Cutting the heptatrienyl cation into fragments: lower bounds in the Hubbard model

The neutral parent is C₇H₉, with the SMILES [CH2]C=CC=CC=C. Its seven carbons, numbered in that order, have one π orbital each, and the six bonds are 1–2–…–7. The Hamiltonian is H = −t Σ hᵢⱼ + U Σ nᵢ↑nᵢ↓, where hᵢⱼ = Σσ (c†ᵢσ cⱼσ + h.c.) hops along a bond. Here t = 1 and U = 12, so energies are in units of t.

We bound E₀, the lowest energy of this finite lattice model with six π electrons, using interacting pieces of at most four atoms.

Bounds are rounded outwards (lower ones down, upper ones up, after a tiny safety margin that can shift even round values). Gaps and percentages come from the printed numbers.

From above, the best determinant found, with Sᶻ = 1, gives −2.121 and a Lanczos vector of spin 0 over 1225 determinants gives E₀ ≤ −3.004, with a hopping energy of −4.09. For a lower bound, put xᵢ = nᵢ − 1 and qᵢ = xᵢ²/2. Since Σxᵢ = −1, the on-site terms equal 12Σqᵢ − 6, and any multiple μ(Σxᵢ + 1) can be subtracted. If H is cut into pieces, E₀ is at least the sum of their lowest eigenvalues, each taken over all electron numbers N and spins S (Anderson's bound).

Start with the bonds. Each term is shared equally among those of the six pieces that contain it. Here μ = −5.4, which leaves a constant of −0.6. Like pieces share a row.

piece | how many | N, S | energy ≥
−h₁₂ + 12q₁ + 6q₂ + 5.4x₁ + 2.7x₂ | 2 | 1, 1/2 | −0.562
−h₂₃ + 6(q₂ + q₃) + 2.7(x₂ + x₃) | 4 | 1, 1/2 | −0.701

So E₀ ≥ −0.6 − 2×0.562 − 4×0.701 = −4.528. The pieces' ground states disagree: ⟨q₂⟩ is 0.250 in {2, 3} but 0.287 in {1, 2} (the symmetry-averaged trial state has 0.077). Moving a little of a term to the piece where it contributes the higher energy raises the sum.

The next table tunes the shares, then adds a free-electron piece that spans the whole graph (its minimum is −Σ|one-electron levels|), and then lets overlapping pieces trade terms Sᵢ·Sⱼ, xᵢxⱼ and longer hops that cancel in the sum. Each entry has its own tuned μ. A piece that lies inside a larger one is dropped.

pieces | how many | atoms in each | equal | tuned | free piece | trades | gap/hopping energy | seconds
bonds | 6 | 2 | −4.127 | −4.110 | −4.110 | −4.110 | 27% | 0.5
stars (an atom and its neighbours) | 5 | 3 | −3.521 | −3.274 | −3.274 | −3.272 | 6.6% | 1.1
connected sets of four | 4 | 4 | −3.419 | −3.093 | −3.093 | −3.086 | 2.0% | 1.5

For the connected sets of four, the three steps remove 79%, 0% and 2% of the equal shares' gap.

Here is a whole certificate on the connected sets of four, with the shares from the column “trades” rounded. Here μ = −4.61, which leaves a constant of −1.39. Copies are images under the symmetry (1↔7, 2↔6, 3↔5). A piece's slack is its mean in the symmetry-averaged trial state less its bound.

piece | copies | N, S | energy ≥ | slack
−h₁₂ − 0.85h₂₃ − 0.02h₂₄ − 0.65h₃₄ + 12q₁ + 11.44q₂ + 8.37q₃ + 2.95q₄ + 4.61x₁ + 4.45x₂ + 3.1x₃ + 0.95x₄ + 0.34x₂x₃ − 0.32x₂x₄ − 1.32x₃x₄ − 0.02S₂·S₃ − 0.03S₂·S₄ − 0.13S₃·S₄ | 2 | 2, 0 | −0.627 | 0.022
−0.15h₂₃ + 0.02h₂₄ − 0.13h₃₄ − 0.22h₄₅ + 0.56q₂ + 2.45q₃ + 3.05q₄ + 1.18q₅ + 0.16x₂ + 1.09x₃ + 1.36x₄ + 0.42x₅ − 0.34x₂x₃ + 0.32x₂x₄ + 1.44x₃x₄ − 0.12x₄x₅ + 0.02S₂·S₃ + 0.03S₂·S₄ + 0.14S₃·S₄ − 0.01S₄·S₅ | 2 | 3, 1/2 | −0.226 | 0.023
−0.01x₄ | 1 | free | −0.011 | 0.013

So E₀ ≥ −1.39 − 2×0.627 − 2×0.226 − 0.011 = −3.107. The slacks of all copies add up to 0.103, which is this certificate's gap, and 45% of that lies in the piece on {2, 3, 4, 5} and its image. The best entry in the table of all the cuts gives −3.086 ≤ E₀ ≤ −3.004.